Ising model on the fcc lattice: how to share the energy among clusters

The infinite fcc lattice consists of the integer points (x, y, z) with x + y + z even, with metric R² = x² + y² + z². Each site has a spin σ = ±1, and H = Σ J σᵢσⱼ − Σ h σᵢ, counting each pair once, with couplings labelled by symmetry class.

class | R² | example | pairs per site
1 | 2 | (0,0,0) to (1,1,0) | 6
2 | 4 | (0,0,0) to (2,0,0) | 3
3 | 6 | (0,0,0) to (2,1,1) | 12
4 | 8 | (0,0,0) to (2,2,0) | 6

Bound the ground-state energy per site, E₀, for (J₁, J₂, J₃, J₄, h) = (−4, 2, 1, 1, 10), (5, 3, 2, −1, 38) and (−12, 4, 7, 1, 117).

With spatial averages M = ⟨σ⟩ and C = ⟨σᵢσⱼ⟩, the energy per site is E = 6J₁C₁ + 3J₂C₂ + 12J₃C₃ + 6J₄C₄ − hM. If a cluster's energy ε averages to E over its symmetry images, then E₀ ≥ min ε. Equal shares divide each coefficient by the number of such terms in the cluster. Optimized shares, from a linear program, move weight between terms that are congruent under the lattice's symmetries. Consistent marginals also allow differences of congruent products that are not in H, which average to zero too. Every bound is checked exactly on all states. The clusters need not be nested, and a site's letter also stands for its value.

sites | cluster | terms in M, C₁, C₂, C₃, C₄ | states up to symmetry
6 | a (0,0,0), b (2,0,0), c (1,1,0), d (0,2,0), e (2,2,0), f (1,1,2) | 6, 4, 5, 4, 2 | 24
8 | a (0,1,−1), b (2,1,−1), c (0,0,0), d (2,0,0), e (0,2,0), f (2,2,0), g (0,1,1), k (2,1,1) | 8, 8, 8, 8, 4 | 34
10 | a (0,0,0), b (1,1,0), c (2,2,0), d (1,0,1), e (0,1,1), f (2,1,1), g (1,2,1), k (2,0,2), l (1,1,2), m (0,2,2) | 10, 24, 3, 12, 6 | 90
13 | a (1,0,−1), b (0,1,−1), c (2,1,−1), d (1,2,−1), e (0,0,0), f (2,0,0), g (1,1,0), k (0,2,0), l (2,2,0), m (1,0,1), o (0,1,1), p (2,1,1), r (1,2,1) | 13, 36, 12, 24, 6 | 288
14 | a (0,0,0), b (2,0,0), c (1,1,0), d (0,2,0), e (2,2,0), f (1,0,1), g (0,1,1), k (2,1,1), l (1,2,1), m (0,0,2), o (2,0,2), p (1,1,2), r (0,2,2), s (2,2,2) | 14, 36, 15, 24, 12 | 554

The 6-site cluster can be checked by hand. The table below lists its states up to symmetry, with their sums of the terms in M, C₁, C₂, C₃, C₄, and their energies.
For (−4, 2, 1, 1, 10), equal shares for (M, C₁, C₂, C₃, C₄) are (−5/3, −6, 6/5, 3, 3), which gives ε₁ ≥ −496/15. Adding −(5/3)f − (5/3)(a + b + d + e) + (25/3)c + (9/5)(ab + ad + be + de) − (36/5)cf, which averages to 0, gives ε₁′ ≥ −46/3.
For (5, 3, 2, −1, 38), equal shares are (−19/3, 15/2, 9/5, 6, −3), which gives ε₂ ≥ −191/3. Adding −(19/3)f + (19/12)(a + b + d + e), which averages to 0, gives ε₂′ ≥ −51.
For (−12, 4, 7, 1, 117), equal shares are (−39/2, −18, 12/5, 21, 3), which gives ε₃ ≥ −1104/5. Adding −36f − (27/8)(a + b + d + e) + (99/2)c + (573/80)(ab + ad + be + de) − (573/20)cf, which averages to 0, gives ε₃′ ≥ −183/2.

abcdef | sums of its terms | 15ε₁ | 3ε₁′ | 30ε₂ | 30ε₂′ | 10ε₃ | 4ε₃′
++++++ | 6, 4, 5, 4, 2 | −150 | −30 | 570 | 570 | −870 | −348
+++++− | 4, 4, 3, −4, 2 | −496 | −46 | −598 | −218 | −2208 | −366
++++−+ | 4, 2, 1, 2, 0 | −172 | −46 | 104 | 9 | −696 | −366
++++−− | 2, 2, −1, −2, 0 | −338 | −26 | −344 | −59 | −1194 | −48
+++−−+ | 2, 0, 1, 0, −2 | −122 | −26 | −146 | −336 | −426 | −231
+++−−− | 0, 0, −1, 0, −2 | −108 | 30 | 126 | 316 | −84 | 423
++−+++ | 4, −4, 3, 4, 2 | 584 | 110 | −958 | −958 | 912 | 198
++−++− | 2, −4, 5, −4, 2 | 310 | 22 | −1910 | −1530 | −330 | −240
++−+−+ | 2, −2, −1, 2, 0 | 202 | 22 | −524 | −619 | 366 | −108
++−+−− | 0, −2, 1, −2, 0 | 108 | −30 | −756 | −471 | −36 | −210
++−−−+ | 0, 0, −1, 0, −2 | −108 | −30 | 126 | −64 | −84 | −261
++−−−− | −2, 0, 1, 0, −2 | −22 | −46 | 614 | 804 | 354 | −27
+−+−++ | 2, 0, −3, 0, 2 | −14 | −26 | −722 | −912 | −402 | −336
+−+−+− | 0, 0, −5, 0, 2 | 0 | 30 | −450 | −260 | −60 | 318
+−+−−+ | 0, −2, 1, −2, 0 | 108 | 30 | −756 | −1041 | −36 | −48
+−+−−− | −2, −2, −1, 2, 0 | 302 | 122 | 236 | 331 | 1146 | 942
+−−−++ | 0, 0, −5, 0, 2 | 0 | −30 | −450 | −640 | −60 | −366
+−−−+− | −2, 0, −3, 0, 2 | 86 | −46 | 38 | 228 | 378 | −132
+−−−−+ | −2, 2, −1, −2, 0 | −238 | −46 | 416 | 131 | −414 | −366
+−−−−− | −4, 2, 1, 2, 0 | 28 | −26 | 1624 | 1719 | 864 | 204
−−+−−+ | −2, −4, 5, −4, 2 | 410 | 122 | −1150 | −1530 | 450 | 288
−−+−−− | −4, −4, 3, 4, 2 | 784 | 250 | 562 | 562 | 2472 | 1614
−−−−−+ | −4, 4, 3, −4, 2 | −296 | −26 | 922 | 542 | −648 | −318
−−−−−− | −6, 4, 5, 4, 2 | 150 | 30 | 2850 | 2850 | 1470 | 588

For (−4, 2, 1, 1, 10), take σ = −1 only at (0,0,0), (0,4,0), (0,1,1), (0,0,2), with periods (1,0,1), (3,2,−3), (−3,3,2) (14-site cell). Its moments (M, C₁, C₂, C₃, C₄) are (3/7, 10/21, 1/7, 2/21, 1/21), so E₀ ≤ −94/7. The table gives a lowest state of each cluster under equal shares, and its lower bounds. Gaps, in brackets, are relative to the ordering energy (a uniformly random configuration’s energy minus this one’s), 94/7. An entry “same” repeats the bound to its left.

sites | lowest state | equal | optimized | marginals
6 | +++++− | −496/15 (146%) | −46/3 (14%) | same
8 | +−+−+−+− | −42 (213%) | −24 (79%) | same
10 | ++++−+−+−− | −20 (49%) | −18 (34%) | −16 (19%)
13 | ++++++++−++−− | −226/13 (29%) | −14 (4.3%) | −236/17 (3.4%)
14 | ++++−++++−++++ | −558/35 (19%) | −1654/119 (3.5%) | −346/25 (3.1%)

So −346/25 ≤ E₀ ≤ −94/7. On 6 sites equal shares pick +++++−, which, averaged over the cluster's symmetries, gives ⟨c⟩ = 1 but ⟨f⟩ = −1, although these are congruent. On 10 sites optimized shares still allow +++++++−+− (1/3) and ++++−+−+−− (2/3), which give ⟨bdf⟩ = 1 but ⟨abd⟩ = −1/3.

For (5, 3, 2, −1, 38), take σ = −1 only at (0,0,0), (1,1,0), (0,1,3), with periods (2,2,0), (2,0,2), (0,2,2) (8-site cell). Its moments are (1/4, 0, −1/2, 0, 1), so E₀ ≤ −20. Gaps, in brackets, are relative to the ordering energy, 20.

sites | lowest state | equal | optimized | marginals
6 | ++−++− | −191/3 (218%) | −51 (155%) | same
8 | ++−−−−++ | −51 (155%) | same | same
10 | +++++−−+−+ | −151/5 (51%) | −259/11 (18%) | −473/21 (13%)
13 | ++++−−−−−++++ | −309/13 (19%) | −143/7 (2.1%) | same
14 | ++−++−−−−++−++ | −255/7 (82%) | −20 | same

So E₀ = −20. On 6 sites equal shares pick ++−++−, which gives ⟨a⟩ = 1 but ⟨f⟩ = −1.

For (−12, 4, 7, 1, 117), take σ = +1 everywhere. Its moments are (1, 1, 1, 1, 1), so E₀ ≤ −87. Gaps, in brackets, are relative to the ordering energy, 87.

sites | lowest state | equal | optimized | marginals
6 | +++++− | −1104/5 (154%) | −183/2 (5.2%) | same
8 | +−+−+−+− | −162 (86%) | −189/2 (8.6%) | same
10 | +++++++−−− | −484/5 (11%) | −287/3 (10%) | −87
13 | ++++++++−++−− | −99 (14%) | −87 | same
14 | ++++−++++−++++ | −3051/35 (0.20%) | −87 | same

So E₀ = −87.

The linear programs for the two largest clusters took 0.1 s on 13 sites and 0.2 s on 14 sites.